Grand potential of free fermions on the triangular lattice with two types of bond at T = 1

The infinite triangular lattice has sites A, B and C in each cell (r₁,r₂). With a bare letter meaning cell 0, the bonds of type 1 are the translates of A–B, A–B(−1,0), A–B(0,−1), A–C, A–C(0,−1) and A–C(1,−1); those of type 2 are the translates of B–C, B–C(1,0) and B–C(1,−1). Spinless fermions hop with the one-particle matrix h, whose elements are −2 on type 1 and −1 on type 2, with site energies −1 on A and 1 on B, C measured from the chemical potential. With Boltzmann's constant 1, bound W = 1/6 − T ln 2 − Ω, where Ω is the grand potential per site.

Bounds are rounded outwards (lower ones down, upper ones up), and the gaps between them come from the printed numbers.

Over h's eigenvalues ε, Ω = ⟨ε⟩/2 − T⟨ln 2cosh(ε/2T)⟩. So W is the mean of g(x) = ln cosh((1/2)√x) over the spectrum of x = h². As a sum of T ln(1 + x/ν²) over Matsubara frequencies ν, g has derivatives of alternating sign. The absolute entries of h map the site weights (5, 4, 4) to (53, 46, 46), at most 23/2 times as much, so x ≤ 529/4.

Summing the squares in a row of hᵏ gives the diagonal of h²ᵏ.
At A, h²: 6×2² + 1² = 25; h⁴: 25² + 6×8² + 6×4² + 6×2² = 1129; h⁶: 6×88² + 73² + 6×34² + 6×32² + 12×18² + 6×4² = 68857; h⁸: 1129² + 6×592² + 6×396² + 6×226² + 6×144² + 12×106² + 6×72² + 12×26² + 6×8² = 4923625.
At B and C, h²: 3×2² + 4×1² = 16; h⁴: 16² + 3×6² + 6×5² + 6×4² + 3×2² = 622; h⁶: 3×88² + 3×40² + 3×34² + 26² + 6×18² + 6×17² + 3×14² + 6×9² + 6×4² = 37024; h⁸: 622² + 3×440² + 3×396² + 6×326² + 3×272² + 3×226² + 6×116² + 6×106² + 6×82² + 6×45² + 6×40² + 6×26² + 3×8² + 3×4² = 2665510.

For k = 0, 1, …, the moments mₖ = ⟨xᵏ⟩ begin 1, 19, 791, 47635, 3418215, 268537579, 22233052907, 1903177645899. The means of (529/4 − x)xᵏ begin 453/4, 6887/4, 227899/4, 11526055/4, 734085419/4, 53124167663/4.

A Gauss, Radau or Lobatto rule replaces the spectrum by a few weighted nodes with the same moments up to order K, fixing none, one or both ends of x's range as nodes. The others are the roots of a polynomial that is orthogonal under the weight which vanishes at those ends. The rule integrates a Hermite interpolant of g, whose remainder has one sign, so rules with a node at 0 give lower bounds and the others upper bounds.
K = 1: Lobatto gives (453/529) g(0) + (76/529) g(529/4), so W ≥ 0.726.
   Gauss gives g(19), so W ≤ 1.500.
K = 2: Radau gives (430/791) g(0) + (361/791) g(791/19), so W ≥ 1.156.
   Radau gives 0.9676 g(6887/453) + 0.03244 g(529/4) ≈ 1.2351 + 0.1640, so W ≤ 1.400.
K = 3: Lobatto gives 0.4629 g(0) + 0.52472 g(33.091) + 0.01237 g(529/4) ≈ 0 + 1.1472 + 0.0626, so W ≥ 1.209.
   Gauss, from the roots of 215x² − 16303x + 139692, gives 0.8369 g(9.847) + 0.1631 g(65.98) ≈ 0.769 + 0.549, so W ≤ 1.318.
K = 4: Radau, from the roots of 34923x² − 3408350x + 54339355, gives 0.3166 g(0) + 0.5914 g(20.07) + 0.09197 g(77.53) ≈ 0 + 0.921 + 0.341, so W ≥ 1.262.
   Radau, from the roots of x² − 65.435x + 491.73, gives 0.7917 g(8.661) + 0.20402 g(56.774) + 0.004230 g(529/4) ≈ 0.6569 + 0.6273 + 0.0214, so W ≤ 1.306.

Gaps are relative to the last row's midpoint, W ≈ 1.28, and some odd K are skipped.
K | W ≥ | W ≤ | gap/W
5 | 1.270 | 1.291 | 1.6%
6 | 1.2795 | 1.2886 | 0.71%
7 | 1.2808 | 1.2853 | 0.35%
8 | 1.2824 | 1.2847 | 0.18%
10 | 1.28314 | 1.28365 | 0.040%
12 | 1.28330 | 1.28344 | 0.011%
14 | 1.283347 | 1.283380 | 0.0026%
16 | 1.2833572 | 1.2833654 | 0.00064%
18 | 1.2833597 | 1.2833619 | 0.00017%
19 | 1.2833600 | 1.2833612 | 9.4×10⁻⁵%
These rules and 20 exact moments took 0.2 s. The high-temperature series begins 19/8 − 791/192 + 9527/576 − 3873977/43008 ≈ −75.28, with growing terms. Over a range of T, K = 8 gives:
T | W ≥ | W ≤
4 | 0.541564 | 0.541565
2 | 0.905850 | 0.905872
1 | 1.2824 | 1.2847
1/2 | 1.550 | 1.570
1/4 | 1.696 | 1.739

The derivatives of ½√x tanh(√x/2T) and of √x alternate too. At K = 19, the first gives the energy −1.605853 ≤ ⟨H − μN⟩ ≤ −1.605838 per site, hence for the entropy s = (⟨H − μN⟩ − Ω)/T, 0.203987 ≤ s ≤ 0.204004. The second gives −1.727 ≤ Ω ≤ −1.712 at T = 0.